First stop band of a dielectric stack of six layers

An infinite stack of period 1 has thicknesses d = 0.1, 0.05, 0.05, 0.2, 0.05 and 0.55 and permittivities ε = 2.25, 16, 2, 9, 2.25 and 5. Let ν be the period over the vacuum wavelength, and λ = (2πν)². At normal incidence −(p u′)′ = λ w u, with p = 1 and w = ε. Bound the edges ν₁ and ν₂ of the first gap.

Bounds are rounded outwards (lower ones down, upper ones up). Percentages come from the printed numbers, and those after “at least” are rounded down.

The edges are the two lowest antiperiodic eigenvalues λⱼ = 1/xⱼ, and by Hadamard's theorem the period's transfer matrix has (2 + tr T)/4 = Π(1 − λxⱼ). A layer with r = d/p, m = wd and φ² = λrm multiplies (u, pu′) by [[cos φ, r sin φ/φ], [−λm sin φ/φ, cos φ]]. The running product T is a power series with exact rational coefficients, shown here cut short and rounded:

through layer | r | m | T₁₁ | T₁₂ | T₂₁ | T₂₂
1 | 0.1 | 0.225 | 1 − 0.01125λ + 2.1094×10⁻⁵λ² | 0.1 − 0.000375λ | −0.225λ + 0.00084375λ² | 1 − 0.01125λ + 2.1094×10⁻⁵λ²
2 | 0.05 | 0.8 | 1 − 0.0425λ + 0.00042995λ² | 0.15 − 0.0032708λ | −1.025λ + 0.019677λ² | 1 − 0.11125λ + 0.0011461λ²
3 | 0.05 | 0.1 | 1 − 0.09625λ + 0.0015638λ² | 0.2 − 0.00925λ | −1.125λ + 0.026573λ² | 1 − 0.12875λ + 0.0017648λ²
4 | 0.2 | 1.8 | 1 − 0.50125λ + 0.043103λ² | 0.4 − 0.083λ | −2.925λ + 0.51032λ² | 1 − 0.66875λ + 0.068590λ²
5 | 0.05 | 0.1125 | 1 − 0.65031λ + 0.070168λ² | 0.45 − 0.11761λ | −3.0375λ + 0.57505λ² | 1 − 0.71656λ + 0.079852λ²
6 | 0.55 | 2.75 | 1 − 3.0772λ + 1.3947λ² | 1 − 0.99068λ | −5.7875λ + 5.3537λ² | 1 − 2.7103λ + 1.3525λ²

The full, unrounded product has
(2 + tr T)/4 ≈ 1 − 1.446875 λ + 0.6867868 λ² − 0.1295178 λ³ + 0.01300607 λ⁴ − 0.0008077802 λ⁵ + …

The xⱼ are the Green's operator's eigenvalues, all positive, and Newton's identities give its traces sₙ = Σ xⱼⁿ:
s₁ = Σr Σm/4 = 1×5.7875/4 = 1.446875
s₂ ≈ 1.446875 s₁ − 0.6867868 × 2 ≈ 0.7198737
s₃ ≈ 1.446875 s₂ − 0.6867868 s₁ + 0.1295178 × 3 ≈ 0.4364260
s₄ ≈ 1.446875 s₃ − 0.6867868 s₂ + 0.1295178 s₁ − 0.01300607 × 4 ≈ 0.2724259
s₅ ≈ 1.446875 s₄ − 0.6867868 s₃ + 0.1295178 s₂ − 0.01300607 s₁ + 0.0008077802 × 5 ≈ 0.1728918

Since x₁ ≤ s₁, ν₁ ≥ 0.132 (Lyapunov, Krein). The ratio sₙ/sₙ₋₁ bounds x₁ from below, being a weighted mean of the xⱼ. Likewise the roots of (s₃ − xs₂)(s₅ − xs₄) = (s₄ − xs₃)² are Ritz values, and bound x₁ and x₂ from below. From these s₂ to s₅, x² − 0.986168x + 0.219432 ≈ 0, so x₁ ≥ 0.64703 and x₂ ≥ 0.339. Each leaves less of s₅ for the other: x₁⁵ + x₂⁵ ≤ s₅, with x₂ ≤ x₁, gives x₁ ≤ 0.70029 and x₂ ≤ 0.569. The exact traces confirm all four. Without rounding, in terms of ν = 1/(2π√x), and ending at other traces, against a true gap of about 0.030536 (uncertified, from the roots of 2 + tr T):

last trace | ν₁ | ν₂ | share of the gap proved
1 | ≥ 0.132 | ≥ 0.187 | none
2 | [0.172, 0.226] | ≥ 0.205 | none
3 | [0.182, 0.205] | ≥ 0.205 | none
4 | [0.187, 0.202] | [0.207, 0.565] | 16.4%
5 | [0.1901, 0.1979] | [0.211, 0.274] | 42.9%
6 | [0.1929, 0.1946] | [0.219, 0.230] | 79.9%
7 | [0.19360, 0.19378] | [0.2233, 0.2250] | 96.7%
8 | [0.193670, 0.193688] | [0.22409, 0.22431] | 99.6%
9 | [0.1936770, 0.1936787] | [0.224198, 0.224225] | 99.9%

Nine traces take 23 ms and forbid 0.1936787 < ν < 0.224198, a band 15% as wide as its central frequency. By their upper bounds, the two edges supply at least 46% and 34% of s₁, and 70% and 29% of s₃. The travel time is Σ√(rm) ≈ 0.150 + 0.200 + 0.0707 + 0.600 + 0.0750 + 1.23, so Bragg's condition gives ν ≈ 0.215, inside the gap.